Order of two Bloch levels at Γ in a base-centred orthorhombic lattice with space group Cmce

A particle in the infinite continuum has H = −∇² + V, with

V = −C₁ − 0.6 C₂
C₁ = cos x cos y cos z
C₂ = sin 2y sin z

The coordinates are the phases bᵢ·r of the conventional cell's reciprocal basis, so ∇² = ∂x² + 1.5∂y² + 2∂z², with energies in units of ħ²b₁²/2m. Reciprocal vectors G = (h, j, l) have integer entries with h + j even, and |G|² = h² + 1.5j² + 2l².

At Bloch vector k = (0, 0, 0), sector A is even under (x, y, z) → (−x, y, z) and (x + π, y, −z + π), and odd under (x + π, −y, z + π). Sector B is even under (−x, y, z) and (x, −y, −z), and odd under (x + π, −y, z + π). Bound their lowest levels, E_A and E_B, and Δ = E_B − E_A.

Bounds are rounded outwards (lower ones down, upper ones up). Percentages and bounds on Δ come from the printed numbers.

Term by term V ≥ −(1×1 + 0.6×1) = −1.6, and subdividing the cell proves V ≥ v = −1.02.

Sector A has symmetrized waves of kinetic energy 2, 4.5, 6, …, of which seven are needed.

function | kinetic energy t | mean square
f₁ = sin z | 2 | 1/2
f₂ = cos x sin y cos z | 4.5 | 1/8
f₃ = sin 2y | 6 | 1/2
f₄ = cos x cos y sin 2z | 10.5 | 1/8
f₅ = sin 2y cos 2z | 14 | 1/4
f₆ = cos x sin 3y cos z | 16.5 | 1/8
f₇ = cos 4y sin z | 26 | 1/4

C₁f₁ = (1/2) f₄
C₂f₁ = (1/2) f₃ − (1/2) f₅
Vf₁ = −0.3 f₃ − 0.5 f₄ + 0.3 f₅
C₁f₃ = (1/2) f₂ + (1/2) f₆
C₂f₃ = (1/2) f₁ − (1/2) f₇
Vf₃ = −0.3 f₁ − 0.5 f₂ − 0.5 f₆ + 0.3 f₇

So f₁ has energy θ = 2, and squared couplings (after normalization) w₃ = 0.3² = 0.09, w₄ = 0.5²/4 = 0.0625 and w₅ = 0.3²/2 = 0.045. Orthogonal to f₁ and f₃, H ≥ t + v ≥ 4.5 − 1.02 = 3.48. So E = 1.965 is a lower bound if the Schur complement of H − E on f₁ and f₃ is nonnegative. Each other function lowers that by at most the product of its couplings over t + v − E, which leaves 1/2 × [[a, b], [b, c]], with
a = 0.035 − 0.0625/7.515 − 0.045/11.015 ≥ 0.02259
c = 4.035 − 0.0625/1.515 − 0.0625/13.515 − 0.045/23.015 ≥ 3.98716
b = −0.3
As a > 0 and ac ≥ b², E_A ≥ 1.965. From above, f₁ + u f₃ has energy (2 − 0.6 u + 6 u²)/(1 + u²), and u = 0.075 gives E_A ≤ 1.9777.

Sector B starts at t = 2, 2.5, 4.5, …, of which nine are needed.

function | t | mean square
g₁ = cos z | 2 | 1/2
g₂ = cos x cos y | 2.5 | 1/4
g₃ = cos x sin y sin z | 4.5 | 1/8
g₄ = cos 2x cos z | 6 | 1/4
g₅ = cos 2y cos z | 8 | 1/4
g₆ = cos x cos y cos 2z | 10.5 | 1/8
g₇ = cos 2x cos 2y cos z | 12 | 1/8
g₈ = sin 2y sin 2z | 14 | 1/4
g₉ = cos x sin 3y sin z | 16.5 | 1/8

C₁g₁ = (1/2) g₂ + (1/2) g₆
C₂g₁ = (1/2) g₈
Vg₁ = −0.5 g₂ − 0.5 g₆ − 0.3 g₈
C₁g₂ = (1/4) g₁ + (1/4) g₄ + (1/4) g₅ + (1/4) g₇
C₂g₂ = (1/2) g₃ + (1/2) g₉
Vg₂ = −0.25 g₁ − 0.3 g₃ − 0.25 g₄ − 0.25 g₅ − 0.25 g₇ − 0.3 g₉

Here θ = 2, and w₂ = 0.5²/2 = 0.125, w₆ = 0.5²/4 = 0.0625 and w₈ = 0.3²/2 = 0.045. Keeping g₁ and g₂, with E = 1.793 below 4.5 − 1.02:
a = 0.207 − 0.0625/7.687 − 0.045/11.187 ≥ 0.1948
c = 0.3535 − 0.0225/1.687 − 0.03125/3.187 − 0.03125/5.187 − 0.015625/9.187 − 0.0225/13.687 ≥ 0.3209
b = −0.25
As a > 0 and ac ≥ b², E_B ≥ 1.793. From above, g₁ + u g₂ has energy (2 − 0.5 u + 1.25 u²)/(1 + 0.5 u²), and u = 0.73 gives E_B ≤ 1.817.

So far −0.1847 ≤ Δ ≤ −0.148, which already puts B lower. Now let P project on a sector's n functions of least kinetic energy, listed above or not. Ritz's upper bound ignores the rest. Schur's lower bound keeps the couplings to them, but lowers V to −1.02 among them. Aronszajn's lowers W = V + 1.02 ≥ 0 to WP(PWP)⁻¹PW, and also bounds the second level, which Temple's inequality needs.

sector | n | Ritz (upper) | Schur | Aronszajn | Temple | (upper − best lower)/splitting | time
A | 1 | 2.000 | 1.957 | 1.959 | 1.866 | 24% | 4 ms
A | 4 | 1.978 | 1.965 | 1.965 | 1.933 | 7.7% | 3 ms
A | 9 | 1.9702 | 1.9660 | 1.9660 | 1.9519 | 2.5% | 3 ms
A | 22 | 1.966420 | 1.966401 | 1.966401 | 1.966250 | 0.011% | 4 ms
A | 49 | 1.96640252 | 1.96640251 | 1.96640250 | 1.96640243 | 5.9×10⁻⁶% | 7 ms
B | 1 | 2.00 | 1.29 | 1.39 | 0.79 | 361% | 3 ms
B | 3 | 1.814 | 1.795 | 1.796 | 1.655 | 11% | 3 ms
B | 7 | 1.8022 | 1.7972 | 1.7973 | 1.7365 | 2.9% | 4 ms
B | 16 | 1.797645 | 1.797631 | 1.797632 | 1.797304 | 0.0077% | 4 ms
B | 36 | 1.79763283 | 1.79763244 | 1.79763245 | 1.79761617 | 0.00023% | 5 ms

Hence −0.16877007 ≤ Δ ≤ −0.16876968, and B is lower. Among all the levels at this k (uncertified), E_A is band 3 and E_B is band 2.

First-order perturbation theory gives Δ = 0, missing the splitting. Second order gives 2 − 0.09/4 − 0.0625/8.5 − 0.045/12 ≈ 1.9663971 for A, which is provably too low, by about 0.0032% of |Δ|. For B it gives 2 − 0.125/0.5 − 0.0625/8.5 − 0.045/12 ≈ 1.7388971, which is provably too low, by about 35% of |Δ|.

Against E_B ≈ 1.797632, at n = 7 the Ritz value, 1.802123, is 0.004491 too high and the Schur bound, 1.797264, is 0.000368 too low. The omitted part of the state has mean kinetic energy 14 and mean potential −0.1 (uncertified), where the bound assumes −1.02. Giving every omitted function the least of their kinetic energies, 12, makes the Schur bound 1.796185, which multiplies its error by 3.9. Using the floor −1.6 instead makes the Schur bound 1.796995, which multiplies its error by 1.7.